Example 1. Bounds on the energy as O–N3 changes: the molecule H₄N₂O (SMILES NON), in the valence orbitals of 6-31G

The molecule H₄N₂O (SMILES NON, with its heavy atoms numbered from the left). Its nuclei are fixed at these points, in Å:
N1 0.117 1.218 0
O −0.572 0.015 0
N3 0.313 −1.123 0
H4 0.704 1.278 0.831
H5 0.704 1.278 −0.831
H6 0.08 −1.669 0.826
H7 0.08 −1.669 −0.826
We keep 20 electrons in 16 localized RHF/6-31G valence orbitals, freeze 6 core electrons and leave out everything beyond the span of the intrinsic atomic orbitals (built on a minimal ANO-RCC basis). They are 10 filled and 6 empty valence. We vary O–N3, and find the orbitals anew at each point.

At each point H is the Hamiltonian in those orbitals, defined by its integrals rounded to doubles, and E₀ is its lowest singlet energy, in this finite basis and not the continuum. Energies are in millihartree, measured from −185.86468 hartree. Hartree–Fock means the solution that our iterations reach, which need not be the lowest. Bounds are proved, rounding errors included, and other numbers are only computed. The bounds are rounded outwards, and the windows between them come from the printed numbers. A solve can stop short of its optimum, usually by under 0.1 millihartree, so two solves of the same program can differ slightly.

A lower bound L comes from a semidefinite program that writes H − L as a sum of squares, plus terms that vanish at this electron number and spin. The P, Q and G conditions supply the squares O†O in which O is a sum of terms a_p a_q (P), of terms a†_p a†_q (Q), or of terms a†_p a_q and a constant (G). The T2′ condition supplies (C + u)†(C + u) + (C + v)(C + v)†, whose three-body parts cancel. Here C is a sum of cubic terms a†_p a_q a_r, and u and v are sums of single annihilators. The T1 condition supplies C†C + CC† with C a sum of terms a_p a_q a_r. For a singlet, T1 and T2′ each split by the spin of C, into a doublet and a quartet part. The quartet part of T2′ has no u or v, so it is plain T2. The dual program minimizes the energy over one- and two-electron density matrices that give the vanishing terms a zero mean and no allowed square a negative one. No real state need have these relaxed density matrices. A square's mean is a quadratic form in its coefficients, so each condition says that this form's matrix has no negative eigenvalue. To write it, we normal-order the terms with respect to Hartree–Fock, and count distinct products of spin-orbital operators as orthonormal.

In the tables of lower bounds, each row adds its own conditions to P, Q and G. T2′ there means its doublet part. Some rows restrict the index triples pqr of C, but not u and v. Occupied means filled in Hartree–Fock. Before the bound comes the lowest eigenvalue of the added matrix at the relaxed density matrices of P, Q and G (in the last row, of T1 and the T2 quartet at those of T2′), in thousandths. A negative eigenvalue is a violation, and any above −0.05 is shown as 0.

Upper bounds come from selected-CI trial states of up to about a million determinants. For each state we try two or more choices of orbitals and starting point, suggested by a rough solve with the whole T2′ doublet, and keep the most promising. The number in brackets after each upper bound is the state's second-order perturbation correction, which estimates how far the bound is from the truth, unless the search has missed a lower state. Where a second-order correction has too many terms to sum, we estimate it from a random sample of them. After the rough solve, each solve starts near the trial state's density matrices or from an earlier solution, so a relaxed value that hardly affects the lower bound can stay too close to the trial state's.

To gauge the correlation, we look at some of the strongest pair excitations, which move both electrons of a filled orbital i to an empty one a. Each couples to Hartree–Fock by K = (ia|ia) and lies Δ above it, so mixing in that one alone changes the energy by Δ/2 − √(Δ²/4 + K²). We also test some standard approximations, for the same H, against the bounds, and round them towards the bounds. The Hartree–Fock and coupled-cluster equations have several solutions, and we give the ones that our iterations reach. Our Hartree–Fock solution need not be the lowest, and the approximations' errors depend on it. A leading U means that the method starts from unrestricted Hartree–Fock. Such a method mixes spins, so it may describe a lower state of another spin. We seek an unrestricted Hartree–Fock solution from ten random starts, go on with the most promising, and give it wherever it converges to more than 0.1 below the restricted one. We discard a search that doesn't converge, even if it has already gone far lower.

At 1.44 Å.
Hartree–Fock gives 0.0.
Pair excitations: σ(O–N3) → σ*(O–N3) has K = 206 and Δ = 1672, which give −25.0; σ(N1–O) → σ*(N1–O) has K = 204 and Δ = 1911, which give −21.5.
Approximations: MP2 −133.4, CCSD −174.2, CCSD(T) −175.7.
The trial state has the natural occupations …, 1.96, 1.95, 0.06, 0.04, …, and gives E₀ ≤ −176.3 (−0.02).
conditions | T2′ triples | lowest eigenvalue | E₀ ≥ | window
P, Q and G alone | 0 | – | −214.9 | 38.6
T2′ with a repeated index | 736 | −10.5 | −205.7 | 29.4
T2′ with p empty and q and r occupied, or the reverse | 960 | −13.4 | −196.4 | 20.1
T2′ with at least two indices occupied | 2800 | −19.8 | −187.3 | 11.0
T2′ in full | 4096 | −26.3 | −177.6 | 1.3
T2′, T1 and the T2 quartet | – | 0 | −177.6 | 1.3
Too high: MP2 by at least 42.9, CCSD by at least 2.1 and CCSD(T) by at least 0.6.

At 1.65 Å, where the nuclei that differ from the full geometry above are at N3 0.441 −1.288 0; H6 0.208 −1.834 0.826; H7 0.208 −1.834 −0.826.
Hartree–Fock gives 18.4, and unrestricted 17.5 with ⟨S²⟩ = 0.14.
Pair excitations: σ(O–N3) → σ*(O–N3) has K = 205 and Δ = 1098, which give −37.0; σ(N1–O) → σ*(N1–O) has K = 204 and Δ = 1888, which give −21.8.
Approximations: MP2 −127.4, CCSD −173.0, CCSD(T) −175.4, UMP2 −118.5, UCCSD −173.0, UCCSD(T) −175.2.
The trial state has the natural occupations …, 1.96, 1.90, 0.11, 0.05, …, and gives E₀ ≤ −176.2 (−0.02).
conditions | T2′ triples | lowest eigenvalue | E₀ ≥ | window
P, Q and G alone | 0 | – | −217.2 | 41.0
T2′ with a repeated index | 736 | −11.2 | −207.2 | 31.0
T2′ with p empty and q and r occupied, or the reverse | 960 | −14.7 | −199.7 | 23.5
T2′ with at least two indices occupied | 2800 | −21.4 | −189.2 | 13.0
T2′ in full | 4096 | −28.5 | −177.8 | 1.6
T2′, T1 and the T2 quartet | – | 0 | −177.8 | 1.6
Too high: MP2 by at least 48.8, CCSD by at least 3.2, CCSD(T) by at least 0.8, UMP2 by at least 57.7, UCCSD by at least 3.2 and UCCSD(T) by at least 1.0.

At 1.95 Å, where the nuclei that differ from the full geometry above are at N3 0.625 −1.524 0; H6 0.392 −2.07 0.826; H7 0.392 −2.07 −0.826.
Hartree–Fock gives 69.2, and unrestricted 22.7 with ⟨S²⟩ = 0.76.
Pair excitations: σ(O–N3) → σ*(O–N3) has K = 205 and Δ = 663, which give −58.3; σ(N1–O) → σ*(N1–O) has K = 206 and Δ = 1852, which give −22.6.
Approximations: MP2 −98.4, CCSD −152.3, CCSD(T) −156.7, UMP2 −88.0, UCCSD −151.4, UCCSD(T) −155.2.
The trial state has the natural occupations …, 1.95, 1.77, 0.25, 0.05, …, and gives E₀ ≤ −158.2 (−0.01).
conditions | T2′ triples | lowest eigenvalue | E₀ ≥ | window
P, Q and G alone | 0 | – | −201.3 | 43.1
T2′ with a repeated index | 736 | −12.2 | −190.6 | 32.4
T2′ with p empty and q and r occupied, or the reverse | 960 | −14.2 | −186.1 | 27.9
T2′ with at least two indices occupied | 2800 | −22.4 | −173.7 | 15.5
T2′ in full | 4096 | −30.7 | −160.1 | 1.9
T2′, T1 and the T2 quartet | – | 0 | −160.1 | 1.9
Too high: MP2 by at least 59.8, CCSD by at least 5.9, CCSD(T) by at least 1.5, UMP2 by at least 70.2, UCCSD by at least 6.8 and UCCSD(T) by at least 3.0.

At 2.30 Å, where the nuclei that differ from the full geometry above are at N3 0.841 −1.8 0; H6 0.608 −2.346 0.826; H7 0.608 −2.346 −0.826.
Hartree–Fock gives 126.9, and unrestricted 20.3 with ⟨S²⟩ = 0.93.
Pair excitations: σ(O–N3) → σ*(O–N3) has K = 208 and Δ = 421, which give −85.4; σ(N1–O) → σ*(N1–O) has K = 208 and Δ = 1826, which give −23.4.
Approximations: MP2 −69.7, CCSD −131.0, CCSD(T) −139.2, UMP2 −85.8, UCCSD −132.3, UCCSD(T) −135.3.
The trial state has the natural occupations …, 1.95, 1.57, 0.45, 0.05, …, and gives E₀ ≤ −140.6 (−0.01).
conditions | T2′ triples | lowest eigenvalue | E₀ ≥ | window
P, Q and G alone | 0 | – | −183.2 | 42.6
T2′ with a repeated index | 736 | −12.0 | −172.9 | 32.3
T2′ with p empty and q and r occupied, or the reverse | 960 | −11.7 | −170.4 | 29.8
T2′ with at least two indices occupied | 2800 | −22.1 | −157.1 | 16.5
T2′ in full | 4096 | −31.1 | −142.5 | 1.9
T2′, T1 and the T2 quartet | – | 0 | −142.5 | 1.9
Too high: MP2 by at least 70.9, CCSD by at least 9.6, CCSD(T) by at least 1.4, UMP2 by at least 54.8, UCCSD by at least 8.3 and UCCSD(T) by at least 5.3.

At 2.75 Å, where the nuclei that differ from the full geometry above are at N3 1.116 −2.155 0; H6 0.883 −2.701 0.826; H7 0.883 −2.701 −0.826.
Hartree–Fock gives 180.6, and unrestricted 20.8 with ⟨S²⟩ = 0.98.
Pair excitations: σ(O–N3) → σ*(O–N3) has K = 214 and Δ = 289, which give −113.7; σ(N1–O) → σ*(N1–O) has K = 209 and Δ = 1811, which give −23.8.
Approximations: MP2 −56.4, CCSD −117.0, CCSD(T) −130.8, UMP2 −84.4, UCCSD −125.6, UCCSD(T) −126.7.
The trial state has the natural occupations …, 1.95, 1.36, 0.67, 0.05, …, and gives E₀ ≤ −130.1 (−0.01).
conditions | T2′ triples | lowest eigenvalue | E₀ ≥ | window
P, Q and G alone | 0 | – | −170.6 | 40.5
T2′ with a repeated index | 736 | −16.9 | −161.4 | 31.3
T2′ with p empty and q and r occupied, or the reverse | 960 | −10.1 | −159.6 | 29.5
T2′ with at least two indices occupied | 2800 | −22.7 | −146.2 | 16.1
T2′ in full | 4096 | −32.7 | −131.9 | 1.8
T2′, T1 and the T2 quartet | – | −0.2 | −131.9 | 1.8
Too high: MP2 by at least 73.7, CCSD by at least 13.1, UMP2 by at least 45.7, UCCSD by at least 4.5 and UCCSD(T) by at least 3.4. Between the bounds or within 0.1 of them: CCSD(T).

At 3.30 Å, where the nuclei that differ from the full geometry above are at N3 1.454 −2.59 0; H6 1.221 −3.136 0.826; H7 1.221 −3.136 −0.826.
Hartree–Fock gives 222.0, and unrestricted 21.4 with ⟨S²⟩ = 1.00.
Pair excitations: σ(O–N3) → σ*(N1–O–N3) has K = 221 and Δ = 239, which give −131.7; σ(N1–O) → σ*(N1–O) has K = 209 and Δ = 1803, which give −23.9.
Approximations: MP2 −68.6, CCSD −111.0, CCSD(T) −130.7, UMP2 −83.5, UCCSD −124.2, UCCSD(T) −125.1.
The trial state has the natural occupations …, 1.95, 1.22, 0.80, 0.05, …, and gives E₀ ≤ −126.3 (0.00).
conditions | T2′ triples | lowest eigenvalue | E₀ ≥ | window
P, Q and G alone | 0 | – | −165.1 | 38.8
T2′ with a repeated index | 736 | −18.0 | −156.5 | 30.2
T2′ with p empty and q and r occupied, or the reverse | 960 | −9.4 | −155.2 | 28.9
T2′ with at least two indices occupied | 2800 | −23.0 | −141.8 | 15.5
T2′ in full | 4096 | −33.5 | −128.0 | 1.7
T2′, T1 and the T2 quartet | – | 0 | −128.0 | 1.7
Too low: CCSD(T) by at least 2.7. Too high: MP2 by at least 57.7, CCSD by at least 15.3, UMP2 by at least 42.8, UCCSD by at least 2.1 and UCCSD(T) by at least 1.2.

The best bounds put the energy relative to 1.44 Å in these intervals.
point | at least | at most
1.65 Å | −1.5 | 1.4
1.95 Å | 16.2 | 19.4
2.30 Å | 33.8 | 37.0
2.75 Å | 44.4 | 47.5
3.30 Å | 48.3 | 51.3
They prove that the lowest of these points is 1.44 Å or 1.65 Å, but don't decide which.

Example 2. Bounds on the energy as N–H3, N–H4 and N–H5 change: ammonia oxide, in 6-31G

The definitions and methods carry over from above, with every symbol now referring to this example.

Ammonia oxide (H₃NO, SMILES [NH3+][O-]). Its nuclei are fixed at these points, in Å:
N 0 0.535 0
O 0 −0.811 0
H3 0.486 0.913 0.841
H4 −0.971 0.913 0
H5 0.486 0.913 −0.841
We keep 14 electrons in 22 localized RHF/6-31G orbitals, and freeze 4 core electrons. They are 7 filled, 4 empty valence and 11 outer. We vary N–H3, N–H4 and N–H5, and find the orbitals anew at each point.

Energies are in millihartree, measured from −130.87967 hartree.

We use the doublet part of T2′, in which C has spin ½ and is a sum of terms E_pq a_r, where E_pq = a†_p↑ a_q↑ + a†_p↓ a_q↓.

In the tables of lower bounds, each row adds its own conditions to P, Q and G. Occupied means filled in Hartree–Fock, and outer orbitals are the empty ones beyond the valence shells. Before the bound comes the lowest eigenvalue of the added matrix at the relaxed density matrices of P, Q and G, in thousandths. The charge is the net charge of H3, H4 and H5, from intrinsic atomic orbitals (built on a minimal ANO-RCC basis), with each outer orbital counted on its own atom.

Our Hartree–Fock solution need not be the lowest, and the approximations' errors depend on it.

At 1.04 Å.
Hartree–Fock gives 0.0.
Pair excitations: σ(N–O) → σ*(N–O) has K = 193 and Δ = 2068, which give −17.9; σ(N–H5) → σ*(N–H5) has K = 172 and Δ = 1791, which give −16.4.
Approximations: MP2 −233.1, CCSD −250.4, CCSD(T) −254.7.
The trial state has the natural occupations …, 1.96, 1.95, 0.04, 0.03, … and the charge 0.68, and gives E₀ ≤ −254.9 (−0.84).
conditions | T2′ triples | lowest eigenvalue | E₀ ≥ | window | relaxed charge
P, Q and G alone | 0 | – | −320.4 | 65.5 | 0.62
T2′ with q or r occupied | 5698 | −23.5 | −266.9 | 12.0 | 0.66
T2′ with at least one index occupied | 7273 | −28.0 | −259.6 | 4.7 | 0.67
T2′ with no outer index | 1331 | −20.1 | −305.5 | 50.6 | 0.65
T2′ in full | 10648 | −28.4 | −257.5 | 2.6 | 0.67
Too high: MP2 by at least 21.8, CCSD by at least 4.5 and CCSD(T) by at least 0.2.

At 1.20 Å, where the nuclei that differ from the full geometry above are at H3 0.559 0.971 0.968; H4 −1.118 0.971 0; H5 0.559 0.971 −0.968.
Hartree–Fock gives 60.2.
Pair excitations: σ(N–H4) → σ*(N–H4) has K = 172 and Δ = 1425, which give −20.5; σ(N–O) → σ*(N–O) has K = 194 and Δ = 2077, which give −18.0.
Approximations: MP2 −194.8, CCSD −214.0, CCSD(T) −220.5.
The trial state has the natural occupations …, 1.95, 1.95, 0.05, 0.05, … and the charge 0.55, and gives E₀ ≤ −220.7 (−1.2).
conditions | T2′ triples | lowest eigenvalue | E₀ ≥ | window | relaxed charge
P, Q and G alone | 0 | – | −296.0 | 75.3 | 0.47
T2′ with q or r occupied | 5698 | −28.8 | −237.0 | 16.3 | 0.52
T2′ with at least one index occupied | 7273 | −37.6 | −228.0 | 7.3 | 0.53
T2′ with no outer index | 1331 | −28.3 | −276.0 | 55.3 | 0.51
T2′ in full | 10648 | −38.2 | −224.7 | 4.0 | 0.54
Too high: MP2 by at least 25.9, CCSD by at least 6.7 and CCSD(T) by at least 0.2.

At 1.45 Å, where the nuclei that differ from the full geometry above are at H3 0.676 1.062 1.17; H4 −1.351 1.062 0; H5 0.676 1.062 −1.17.
Hartree–Fock gives 211.3, and unrestricted 210.4 with ⟨S²⟩ = 0.28.
Pair excitations: σ(N–H5) → σ*(N–H5) has K = 169 and Δ = 1044, which give −26.7; σ(N–H4) → σ*(N–H4) has K = 169 and Δ = 1046, which give −26.6.
Approximations: MP2 −86.1, CCSD −107.8, CCSD(T) −122.2, UMP2 −74.9, UCCSD −107.0, UCCSD(T) −121.3.
The trial state has the natural occupations …, 1.88, 1.88, 0.11, 0.10, … and the charge 0.34, and gives E₀ ≤ −122.6 (−2.7).
conditions | T2′ triples | lowest eigenvalue | E₀ ≥ | window | relaxed charge
P, Q and G alone | 0 | – | −217.3 | 94.7 | 0.24
T2′ with q or r occupied | 5698 | −40.8 | −149.4 | 26.8 | 0.30
T2′ with at least one index occupied | 7273 | −51.9 | −137.5 | 14.9 | 0.31
T2′ with no outer index | 1331 | −45.9 | −188.1 | 65.5 | 0.29
T2′ in full | 10648 | −55.8 | −131.2 | 8.6 | 0.32
Too high: MP2 by at least 36.5, CCSD by at least 14.8, CCSD(T) by at least 0.4, UMP2 by at least 47.7, UCCSD by at least 15.6 and UCCSD(T) by at least 1.3.

At 1.75 Å, where the nuclei that differ from the full geometry above are at H3 0.815 1.17 1.412; H4 −1.631 1.17 0; H5 0.815 1.17 −1.412.
Hartree–Fock gives 377.1, and unrestricted 263.2 with ⟨S²⟩ = 2.21.
Pair excitations: σ(H4–N–H5) → σ*(N–H4) has K = 135 and Δ = 595, which give −29.2; σ(H3–N–H5) → σ*(N–H3) has K = 134 and Δ = 595, which give −28.8.
Approximations: MP2 21.2, CCSD −0.9, CCSD(T) −35.9, UMP2 76.6, UCCSD −3.9, UCCSD(T) −19.0.
The trial state has the natural occupations …, 1.67, 1.67, 0.41, 0.20, … and the charge 0.13, and gives E₀ ≤ −40.2 (−4.3).
conditions | T2′ triples | lowest eigenvalue | E₀ ≥ | window | relaxed charge
P, Q and G alone | 0 | – | −153.2 | 113.0 | 0.06
T2′ with q or r occupied | 5698 | −61.5 | −79.4 | 39.2 | 0.10
T2′ with at least one index occupied | 7273 | −80.9 | −66.1 | 25.9 | 0.09
T2′ with no outer index | 1331 | −81.1 | −117.7 | 77.5 | 0.09
T2′ in full | 10648 | −90.8 | −55.9 | 15.7 | 0.10
Too high: MP2 by at least 61.4, CCSD by at least 39.3, CCSD(T) by at least 4.3, UMP2 by at least 116.8, UCCSD by at least 36.3 and UCCSD(T) by at least 21.2.

At 2.10 Å, where the nuclei that differ from the full geometry above are at H3 0.978 1.297 1.695; H4 −1.957 1.297 0; H5 0.978 1.297 −1.695.
Hartree–Fock gives 515.9, and unrestricted 244.1 with ⟨S²⟩ = 2.57.
Pair excitations: σ(H4–N–H5) → σ*(N–H4) has K = 138 and Δ = 390, which give −43.9; σ(H3–N–H5) → σ*(N–H3) has K = 135 and Δ = 394, which give −41.8.
Approximations: MP2 95.2, CCSD 73.4, CCSD(T) −4.2, UMP2 74.2, UCCSD 11.5, UCCSD(T) 2.1.
The trial state has the natural occupations …, 1.33, 1.33, 0.81, 0.35, … and the charge 0.01, and gives E₀ ≤ −9.1 (−6.0).
conditions | T2′ triples | lowest eigenvalue | E₀ ≥ | window | relaxed charge
P, Q and G alone | 0 | – | −117.9 | 108.8 | −0.01
T2′ with q or r occupied | 5698 | −73.0 | −53.0 | 43.9 | 0.00
T2′ with at least one index occupied | 7273 | −92.6 | −40.2 | 31.1 | 0.00
T2′ with no outer index | 1331 | −103.0 | −90.0 | 80.9 | −0.01
T2′ in full | 10648 | −112.5 | −28.1 | 19.0 | 0.00
Too high: MP2 by at least 104.3, CCSD by at least 82.5, CCSD(T) by at least 4.9, UMP2 by at least 83.3, UCCSD by at least 20.6 and UCCSD(T) by at least 11.2.

At 2.55 Å, where the nuclei that differ from the full geometry above are at H3 1.188 1.46 2.058; H4 −2.376 1.46 0; H5 1.188 1.46 −2.058.
Hartree–Fock gives 624.5, and unrestricted 231.1 with ⟨S²⟩ = 2.68.
Pair excitations: σ(H4–N–H5) → s(H3) + s(H4) + s(H5) has K = 106 and Δ = 255, which give −38.3; σ(H3–N–H5) → s(H3) + s(H4) + s(H5) has K = 103 and Δ = 258, which give −36.1.
Approximations: MP2 128.4, CCSD 124.1, CCSD(T) −16.0, UMP2 65.0, UCCSD 6.8, UCCSD(T) −1.0.
The trial state has the natural occupations …, 1.23, 1.04, 0.97, 0.67, … and the charge 0.00, and gives E₀ ≤ −5.2 (−4.4).
conditions | T2′ triples | lowest eigenvalue | E₀ ≥ | window | relaxed charge
P, Q and G alone | 0 | – | −99.8 | 94.6 | −0.02
T2′ with q or r occupied | 5698 | −78.6 | −45.6 | 40.4 | −0.01
T2′ with at least one index occupied | 7273 | −101.3 | −34.1 | 28.9 | −0.01
T2′ with no outer index | 1331 | −115.4 | −81.2 | 76.0 | −0.02
T2′ in full | 10648 | −126.2 | −21.1 | 15.9 | −0.01
Too high: MP2 by at least 133.6, CCSD by at least 129.3, UMP2 by at least 70.2, UCCSD by at least 12.0 and UCCSD(T) by at least 4.2. Between the bounds or within 0.1 of them: CCSD(T).

The best bounds put the energy relative to 1.04 Å in these intervals.
point | at least | at most
1.20 Å | 30.2 | 36.8
1.45 Å | 123.7 | 134.9
1.75 Å | 199.0 | 217.3
2.10 Å | 226.8 | 248.4
2.55 Å | 233.8 | 252.3
They prove that 1.04 Å is the lowest of these points.